Order of two Bloch levels at Γ in a hexagonal lattice with space group P321

A particle in the infinite continuum has H = −∇² + V, with

V = C₁ − 2 C₂
C₁ = cos(x − z) + cos(y + z) + cos(x − y + z)
C₂ = [sin(2x − y) − sin(x − 2y) − sin(x + y)] cos z

The coordinates are the phases bᵢ·r of the cell's reciprocal basis, so ∇² = ∂x² + ∂x∂y + ∂y² + 1.5∂z², with energies in units of ħ²b₁²/2m. Reciprocal vectors G = (h, j, l) have integer entries, and |G|² = h² + hj + j² + 1.5l².

At Bloch vector k = (0, 0, 0), sector A is even under (x, y, z) → (−x + y, −x, z), and odd under (−x, −x + y, −z). Sector B is even under (−x, −x + y, −z) and (−x + y, −x, z). Bound their lowest levels, E_A and E_B, and Δ = E_B − E_A.

Bounds are rounded outwards (lower ones down, upper ones up), and each term in a sum's upper bound is rounded up. Percentages and bounds on Δ come from the printed numbers.

Term by term V ≥ −(1×3 + 2×3) = −9, and subdividing the cell proves V ≥ v = −5.37.

Sector A has symmetrized waves of kinetic energy 1, 1.5, 2.5, …, of which seven are needed.

function | kinetic energy t | mean square
f₁ = sin x − sin y − sin(x − y) | 1 | 3/2
f₂ = sin z | 1.5 | 1/2
f₃ = sin(x + z) − sin(y − z) − sin(x − y − z) | 2.5 | 3/2
f₄ = [cos(2x − y) + cos(x − 2y) + cos(x + y)] sin z | 4.5 | 3/4
f₅ = sin(2x − z) − sin(2y + z) − sin(2x − 2y + z) | 5.5 | 3/2
f₆ = cos(3x − 2y − z) − cos(3x − y + z) − cos(2x − 3y − z) + cos(2x + y + z) + cos(x − 3y + z) − cos(x + 2y − z) | 8.5 | 3
f₇ = cos(3x − 2y + z) − cos(3x − y − z) − cos(2x − 3y + z) + cos(2x + y − z) + cos(x − 3y − z) − cos(x + 2y + z) | 8.5 | 3

C₁f₁ = (3/2) f₂ − f₃ + f₄ + (1/2) f₅
C₂f₁ = (1/4) f₆ + (1/4) f₇
Vf₁ = 1.5 f₂ − f₃ + f₄ + 0.5 f₅ − 0.5 f₆ − 0.5 f₇

So f₁ has energy θ = 1, and squared couplings (after normalization) w₂ = 1.5²/3 = 0.75, w₃ = 1² = 1, w₄ = 1²/2 = 0.5, w₅ = 0.5² = 0.25, w₆ = 0.5²×2 = 0.5 and w₇ = 0.5²×2 = 0.5. W = V − v is nonnegative with mean 5.37 in f₁, so Cauchy–Schwarz gives W ≥ |Wf₁⟩⟨Wf₁|/⟨f₁, Wf₁⟩ (Aronszajn). This rank-one term lifts the lowest level of −∇² + v from −4.37 to at least E, for any E between that and the next level, −3.87, at which Σ w/(t + v − E) ≤ 5.37²/(E + 4.37) − 5.37. At E = −3.89 the left side is 0.75/0.02 + 1/1.02 + 0.5/3.02 + 0.25/4.02 + 1/7.02 ≤ 37.500 + 0.981 + 0.166 + 0.063 + 0.143 = 38.853 and the right is at least 54.706, so E_A ≥ −3.89. V averages 0 in f₂, so f₁ + u f₂ has energy (1 + u + 0.5 u²)/(1 + (1/3) u²), and u = −1.3 gives E_A ≤ 0.35.

Sector B starts at t = 0, 1, 1.5, …, of which three are needed.

function | t | mean square
g₁ = 1 | 0 | 1
g₂ = cos(x − z) + cos(y + z) + cos(x − y + z) | 2.5 | 3/2
g₃ = [sin(2x − y) − sin(x − 2y) − sin(x + y)] cos z | 4.5 | 3/4

C₁g₁ = g₂
C₂g₁ = g₃
Vg₁ = g₂ − 2 g₃

Here θ = 0, and w₂ = 1²×(3/2) = 1.5 and w₃ = 2²×(3/4) = 3. Now W has mean 5.37, and E = −4.38 lies between −5.37 and −4.37. The sum is 1.5/1.51 + 3/3.51 ≤ 0.994 + 0.855 = 1.849, against 5.37²/0.99 − 5.37 ≥ 23.758, so E_B ≥ −4.38. V averages 0 in g₃, so g₁ + u g₃ has energy (−3 u + 3.375 u²)/(1 + 0.75 u²), and u = 0.39 gives E_B ≤ −0.58.

So far −4.73 ≤ Δ ≤ 3.31, which leaves the order open. Now let P project on a sector's n functions of least kinetic energy, listed above or not. Ritz's upper bound ignores the rest. Schur's lower bound keeps the couplings to them, but lowers V to −5.37 among them. Aronszajn's lowers W = V + 5.37 ≥ 0 to WP(PWP)⁻¹PW, and also bounds the second level, which Temple's inequality needs.

sector | n | Ritz (upper) | Schur | Aronszajn | Temple | (upper − best lower)/splitting | time
A | 1 | 1.00 | −4.07 | −3.89 | no bound | 558% | 3 ms
A | 4 | 0.07 | −1.48 | −1.41 | no bound | 169% | 2 ms
A | 9 | −0.05 | −0.56 | −0.46 | −3.19 | 47% | 4 ms
A | 21 | −0.201 | −0.222 | −0.220 | −0.299 | 2.2% | 5 ms
A | 49 | −0.2114 | −0.2139 | −0.2138 | −0.2323 | 0.27% | 8 ms
A | 109 | −0.213177 | −0.213194 | −0.213193 | −0.213451 | 0.0018% | 21 ms
B | 1 | 0.00 | −4.38 | −4.38 | no bound | 500% | 4 ms
B | 3 | 0.00 | −3.51 | −3.12 | no bound | 356% | 4 ms
B | 7 | −0.54 | −2.54 | −2.02 | no bound | 169% | 4 ms
B | 17 | −1.032 | −1.143 | −1.122 | −2.808 | 10% | 6 ms
B | 39 | −1.078 | −1.094 | −1.093 | −1.399 | 1.7% | 10 ms
B | 88 | −1.08920 | −1.08942 | −1.08941 | −1.09808 | 0.024% | 25 ms
B | 198 | −1.08937843 | −1.08937884 | −1.08937883 | −1.08940966 | 4.6×10⁻⁵% | 89 ms

Hence −0.87620183 ≤ Δ ≤ −0.87618543, and B is lower. Among all the levels at this k (uncertified), E_A is band 7 and E_B is band 1.

First-order perturbation theory gives Δ = −1. Second order gives 1 − 0.75/0.5 − 1/1.5 − 0.5/3.5 − 0.25/4.5 − 1/7.5 ≈ −1.498 for A, which is provably too low, by about 147% of |Δ|. For B it gives 0 − 1.5/2.5 − 3/4.5 ≈ −1.267, which is provably too low, by about 20% of |Δ|.

Against E_B ≈ −1.089, at n = 7 the Ritz value, −0.543, is 0.546 too high and the Schur bound, −2.534, is 1.445 too low. The omitted part of the state has mean kinetic energy 4.9 and mean potential −1.4 (uncertified), where the bound assumes −5.37. Giving every omitted function the least of their kinetic energies, 4, makes the Schur bound −2.898, which multiplies its error by 1.3. Using the floor −9 instead makes the Schur bound −5.332, which multiplies its error by 2.9.